Making a bootstrap see the offset charge of two capacitively coupled Josephson junctions

Superconducting islands 1 and 2 and the ground, 0, are joined by the junctions 1–0 (area 0.5) and 2–0. A junction of the default area, 1, has capacitance C and Josephson energy 1, in units of e²/2C. A further capacitance 2C joins 1–2. H = 4(n − g)ᵀc⁻¹(n − g) + V, where c is the capacitance matrix in units of C, nⱼ = −i ∂/∂φⱼ counts Cooper pairs, with no cut-off, the offset charges are g = (0.25, 0), and
  V = −0.5 cos φ₁ − cos φ₂.
Bound the ground energy E₀.

Bounds, including those on the charging energy, ε and the shift, are rounded outwards (lower ones down, upper ones up). Gaps and percentages come from the printed numbers.

Here c = [2.5, −2; −2, 3], so the charging energy at g = 0 is (24n₁² + 32n₁n₂ + 20n₂²)/7. With the offsets it is (48n₁² + 64n₁n₂ + 40n₂² − 24n₁ − 16n₂ + 3)/14. With uⱼ = exp(iφⱼ), n − g has the same commutators as n, so squares alone can't prove more than the ground energy at g = 0. But charges are integers, which makes each of these products P nonnegative:
  n₁(n₁ − 1), n₂(n₂ − 1), (n₁ + n₂)(n₁ + n₂ − 1), (n₁ − n₂)(n₁ − n₂ − 1)

Subtracting
  0.5n₁(n₁ − 1) + 0.6(n₁ + n₂)(n₁ + n₂ − 1)
leaves the charging energy (163n₁² + 236n₁n₂ + 158n₂² − 43n₁ − 38n₂ + 15)/70, which is at least 0.1714 for all real n. Its offset can only raise the energy, so E₀ ≥ 0.1714 + min ε, where ε is the local energy of any exp F under (163n₁² + 236n₁n₂ + 158n₂²)/70 + V. Take
  F = 0.15 cos φ₁ + 0.3 cos φ₂
  ∂₁F = −0.15 sin φ₁
  ∂₂F = −0.3 sin φ₂
  ε = (−7155 − 8440 cos φ₁ − 18080 cos φ₂ + 1467 cos 2φ₁ + 4248 cos(φ₁ + φ₂) − 4248 cos(φ₁ − φ₂) + 5688 cos 2φ₂)/56000
A sum of squares proves ε ≥ −0.55, so E₀ ≥ −0.3786. With more harmonics,
  F = 0.2 cos φ₁ + 0.39 cos φ₂ − 0.01 cos 2φ₁ − 0.01 cos(φ₁ + φ₂) + 0.09 cos(φ₁ − φ₂) − 0.01 cos 2φ₂
  ε = (−314244 − 41512 cos φ₁ − 147912 cos φ₂ − 65290 cos 2φ₁ + 75740 cos(φ₁ + φ₂) − 33308 cos(φ₁ − φ₂) + 114008 cos 2φ₂ − 13040 cos 3φ₁ − 29648 cos(2φ₁ + φ₂) + 34608 cos(2φ₁ − φ₂) − 30968 cos(φ₁ + 2φ₂) + 37520 cos(φ₁ − 2φ₂) − 24648 cos 3φ₂ + 652 cos 4φ₁ + 1124 cos(3φ₁ + φ₂) − 1620 cos(3φ₁ − φ₂) + 1501 cos(2φ₁ + 2φ₂) + 5941 cos(2φ₁ − 2φ₂) + 1104 cos(φ₁ + 3φ₂) − 1440 cos(φ₁ − 3φ₂) + 632 cos 4φ₂)/1400000
Now ε ≥ −0.41, so E₀ ≥ −0.2386. On the charge states (0, −1), (0, 0), (0, 1), (1, −1), (1, 0),
  H = [59/14, −0.5, 0, −0.25, 0; −0.5, 3/14, −0.5, 0, −0.25; 0, −0.5, 27/14, 0, 0; −0.25, 0, 0, 19/14, −0.5; 0, −0.25, 0, −0.5, 27/14],
and the vector (0.12, 1, 0.26, 0.08, 0.15) gives E₀ ≤ −0.012.

Level L imposes ⟨O†O⟩ ≥ 0 on products of up to L of V's exponentials, or up to L − 1 and one charge, and ⟨O†PO⟩ ≥ 0 on products of up to L − 1. The duals are checked exactly. The gap is the distance to the best upper bound, relative to the shift E₀(g) − E₀(0) ≈ 0.175.

L | free moments | lower bound without P | with P | gap | seconds
1 | 15 | −0.371 | −0.28 | 1.4 | 0.02
2 | 67 | −0.212 | −0.042 | 0.063 | 0.1
3 | 167 | −0.20650 | −0.03129 | 0.0014 | 2
4 | 315 | −0.2063855 | −0.0310436 | 1.8×10⁻⁵ | 23

A trial state with all |nⱼ| ≤ 15 gives E₀ ≤ −0.0310404. At g = 0, the last bound without P and a similar trial state put E₀(0) in [−0.2063855, −0.2063834], so the shift lies in [0.1753398, 0.1753451]. At level 2 the heaviest term with P is about 1.0 O†PO, with P = (n₁ + n₂)(n₁ + n₂ − 1) and O ≈ 1 − 0.1u₂⁻¹, rounded to tenths and without any smaller terms.

kept at level 3 (selected cases) | lower bound | part of the full gain
no P | −0.2065 | 0%
only ⟨P⟩ ≥ 0 | −0.0919 | 65.4%
⟨O†PO⟩ with up to one exponential | −0.0337 | 98.6%
only single islands' P | −0.0540 | 87.0%
only P = n₁(n₁ − 1) | −0.1112 | 54.4%
only P = n₂(n₂ − 1) | −0.2065 | 0%
only P = (n₁ + n₂)(n₁ + n₂ − 1) | −0.0843 | 69.7%
everything | −0.0313 | 100%

The last optimum without P has ⟨n⟩ = g, and its least ⟨P⟩ is ⟨n₁(n₁ − 1)⟩ = −0.17, which no integer charge allows.

As the first offset varies:

g₁ | E₀, from level 3 and a trial state
0 | [−0.20650, −0.20638]
0.1 | [−0.17767, −0.17749]
0.2 | [−0.09283, −0.09261]
0.3 | [0.04085, 0.04114]
0.4 | [0.20050, 0.20117]